Matching powers in a factorization for a five-term power-law potential on the half-line

(a) A particle on the half-line x > 0, with ψ(0) = 0, has H = −d²/dx² + V with V = x⁴/4 − x³/2 + 7x²/4 − 7x/2 − 3/x (ħ²/2m = 1). E₀ is its lowest energy. Choose the factorization so as to cancel as much of V as possible. Does it give E₀ exactly?
(b) As in (a), with V = 9x⁴ − 3x³ + 37x²/4 − 27x/2 − 3/x.

Bounds are rounded outwards (lower ones down, upper ones up). Percentages come from the rounded numbers as printed.

(a) Writing ψ = xf(x) makes f a radial function in 3 dimensions, with ∇²f = f″ + 2f′/x and weight x².

For real W(x), integrating ‖f′ + Wf‖² by parts gives H = A†A + U, with A = d/dx + W and U = V + div W − W², where div W = W′ + 2W/x (it is enough to treat f that vanish near x = 0). As A†A ≥ 0, E₀ ≥ inf U, and a number lies under U if the difference can be written with no negative term. Take W = ax² + bx + k, and cancel the coefficients in U of
  x⁴: 1/4 − a² = 0, take a = 1/2
  x³: −2ab − 1/2 = −b − 1/2 = 0, so b = −1/2
  x²: −2ak − b² + 7/4 = 3/2 − k = 0, so k = 3/2

With W = x²/2 − x/2 + 3/2,
  div W = 2x − 3/2 + 3/x and W² = x⁴/4 − x³/2 + 7x²/4 − 3x/2 + 9/4
  U = −15/4
is constant. A annihilates χ = exp(−∫W), and χ = e^(−x³/6 + x²/4 − 3x/2) has finite energy. So E₀ = −15/4 exactly.

For comparison: take f = (1 + 5x/2)φ with φ = e^(−5x/2), so that f′/φ = −25x/4. Averaging over the normalized φ², ⟨xⁿ⁺¹⟩/⟨xⁿ⟩ = (n + 3)/5, so ⟨1/x⟩ = 5/2, ⟨x⟩ = 3/5, ⟨x²⟩ = 12/25, ⟨x³⟩ = 12/25, ⟨x⁴⟩ = 72/125, ⟨x⁵⟩ = 504/625 and ⟨x⁶⟩ = 4032/3125. Then
  norm = ⟨25x²/4 + 5x + 1⟩ = 3 + 3 + 1 = 7
  kinetic = ⟨625x²/16⟩ = 75/4
  potential = ⟨25x⁶/16 − 15x⁵/8 + 139x⁴/16 − 109x³/8 − 63x²/4 − 89x/4 − 15 − 3/x⟩ = 252/125 − 189/125 + 1251/250 − 327/50 − 189/25 − 267/20 − 15 − 15/2 = −22221/500
and E₀ ≤ (75/4 − 22221/500)/7 = −6423/1750 < −3.670. That is too high by 3.2% of the kinetic energy (2.48).

(b) Take W = ax² + bx + k, and cancel the coefficients in U of
  x⁴: 9 − a² = 0, take a = 3
  x³: −2ab − 3 = −6b − 3 = 0, so b = −1/2
  x²: −2ak − b² + 37/4 = 9 − 6k = 0, so k = 3/2

With W = 3x² − x/2 + 3/2,
  div W = 12x − 3/2 + 3/x and W² = 9x⁴ − 3x³ + 37x²/4 − 3x/2 + 9/4
  U = −15/4
is constant. A annihilates χ = exp(−∫W), and χ = e^(−x³ + x²/4 − 3x/2) has finite energy. So E₀ = −15/4 exactly.

For comparison: the state f = e^(−a²x²/2) has ⟨xⁿ⁺²⟩/⟨xⁿ⟩ = (n + 3)/(2a²) and ⟨x⟩ = 2/(√π·a), and kinetic energy 3a²/2. So ⟨H⟩ = 3a²/2 + 135/(4a⁴) − 12/(√π·a³) + 111/(8a²) − 27/(√π·a) − 6a/√π, which has a minimum near a = 2.00, and a = 2 gives E₀ ≤ 6 + 135/64 − 3/(2√π) + 111/32 − 27/(2√π) − 12/√π = 741/64 − 27/√π < −3.65499. That is too high by 1.5% of the kinetic energy (6.13).